Six strictly correlated electrons in a row of four model atoms

On a continuous line, the density ρ is a sum of normalized peaks, with weights 3.1 for exp(−1.5|x|), 1 for exp(−|x − 3|), 0.9 for exp(−|x − 6|) and 1 for exp(−|x − 9|). Pairs at distance d repel with w = 1/d − 1/√(d² + 16). V is the least mean repulsion of any plan, a joint distribution of the six positions with density ρ.

Bounds on the repulsion are rounded outwards (lower ones down, upper ones up). Gaps come from the printed numbers.

Let N(x) be the mean number to the left of x. For falling, convex w, Seidl's plan is optimal (Colombo, De Pascale and Di Marino): draw t uniformly from (0, 1), and put the electrons where N(x) = t, t + 1, t + 2, t + 3, t + 4 and t + 5. It keeps the count in every interval as steady as whole numbers allow. Here the electrons' territories meet at x = −0.31, 0.21, 1.36, 4.09 and 7.47.

To bound its energy, cut t into K equal slices. Since w is convex, a pair's mean repulsion in a slice is at least w at its mean distance (Jensen), and at most the chord of w there, drawn across all distances that the positions' ranges allow (w at the least, if they are unbounded). For K = 5, with the chords from unrounded positions:
t | ranges of the positions | mean positions | repulsion ≥ | ≤
0 to 0.2 | −∞ to −1.39, −0.31 to −0.18, 0.21 to 0.34, 1.36 to 1.95, 4.09 to 4.97, 7.47 to 8.30 | −2.065, −0.242, 0.271, 1.641, 4.534, 7.908 | 3.56 | 4.44
0.2 to 0.4 | −1.39 to −0.92, −0.18 to −0.08, 0.34 to 0.49, 1.95 to 2.55, 4.97 to 5.65, 8.30 to 8.84 | −1.127, −0.130, 0.410, 2.261, 5.338, 8.590 | 3.80 | 4.10
0.4 to 0.6 | −0.92 to −0.65, −0.08 to 0.01, 0.49 to 0.69, 2.55 to 2.99, 5.65 to 6.11, 8.84 to 9.27 | −0.775, −0.034, 0.585, 2.782, 5.889, 9.050 | 3.83 | 4.07
0.6 to 0.8 | −0.65 to −0.45, 0.01 to 0.10, 0.69 to 0.96, 2.99 to 3.42, 6.11 to 6.65, 9.27 to 9.96 | −0.547, 0.055, 0.816, 3.192, 6.358, 9.576 | 3.75 | 3.99
0.8 to 1 | −0.45 to −0.31, 0.10 to 0.21, 0.96 to 1.36, 3.42 to 4.09, 6.65 to 7.47, 9.96 to ∞ | −0.377, 0.155, 1.145, 3.735, 7.041, 10.962 | 3.44 | 3.83

Averaging over the slices, with the last upper bound standing for V in gap/V:
K | V ≥ | V ≤ | gap/V | time
1 | 3.29 | no bound | – | 0.02 s
2 | 3.57 | 6.35 | 75% | 0.04 s
5 | 3.676 | 4.086 | 11% | 0.06 s
20 | 3.708 | 3.740 | 0.86% | 0.2 s
100 | 3.71176 | 3.71364 | 0.051% | 1 s
500 | 3.711978 | 3.712124 | 0.0039% | 5 s

The dual certificate is the Kantorovich potential u, whose slope at x is the leftward force from the other electrons when one is at x. With u(−∞) = 0, uncertified and from unrounded positions:
x | ρ | N(x) | the others | u′ | u
−3 | 0.027 | 0.019 | −0.3, 0.2, 1.4, 4.2, 7.6 | 0.22 | 0.36
−2 | 0.12 | 0.081 | −0.3, 0.3, 1.6, 4.4, 7.8 | 0.55 | 0.72
−1 | 0.53 | 0.355 | −0.1, 0.5, 2.4, 5.5, 8.7 | 1.75 | 1.72
0 | 2.4 | 1.576 | −0.7, 0.7, 2.9, 6.1, 9.2 | 0.20 | 4.57
1 | 0.59 | 2.825 | −0.4, 0.1, 3.5, 6.7, 10.1 | −1.58 | 2.04
2 | 0.31 | 3.215 | −1.3, −0.2, 0.3, 5.0, 8.3 | −0.51 | 1.13
3 | 0.55 | 3.606 | −0.6, 0.0, 0.7, 6.1, 9.3 | −0.22 | 0.80
4 | 0.25 | 3.976 | −0.3, 0.2, 1.3, 7.4, 12.1 | −0.12 | 0.64
5 | 0.24 | 4.206 | −1.4, −0.2, 0.3, 2.0, 8.3 | −0.07 | 0.54
6 | 0.50 | 4.550 | −0.7, 0.0, 0.6, 2.9, 9.2 | −0.04 | 0.48
7 | 0.24 | 4.893 | −0.4, 0.2, 1.1, 3.7, 10.6 | −0.04 | 0.45
8 | 0.25 | 5.120 | −1.7, −0.2, 0.3, 1.7, 4.6 | −0.09 | 0.38
9 | 0.52 | 5.476 | −0.8, 0.0, 0.6, 2.7, 5.8 | −0.10 | 0.29
10 | 0.19 | 5.807 | −0.4, 0.1, 1.0, 3.4, 6.7 | −0.08 | 0.20
11 | 0.071 | 5.929 | −0.4, 0.2, 1.2, 3.8, 7.2 | −0.06 | 0.13
12 | 0.026 | 5.974 | −0.3, 0.2, 1.3, 4.0, 7.4 | −0.03 | 0.08

Moving the peaks, with their shapes fixed (K = 200):
centres | V ≥ | V ≤
0, 1.5, 3, 4.5 | 5.92139 | 5.92215
0, 2.25, 4.5, 6.75 | 4.43808 | 4.43875
0, 4.5, 9, 13.5 | 3.10127 | 3.10183
0, 6, 12, 18 | 2.88747 | 2.88802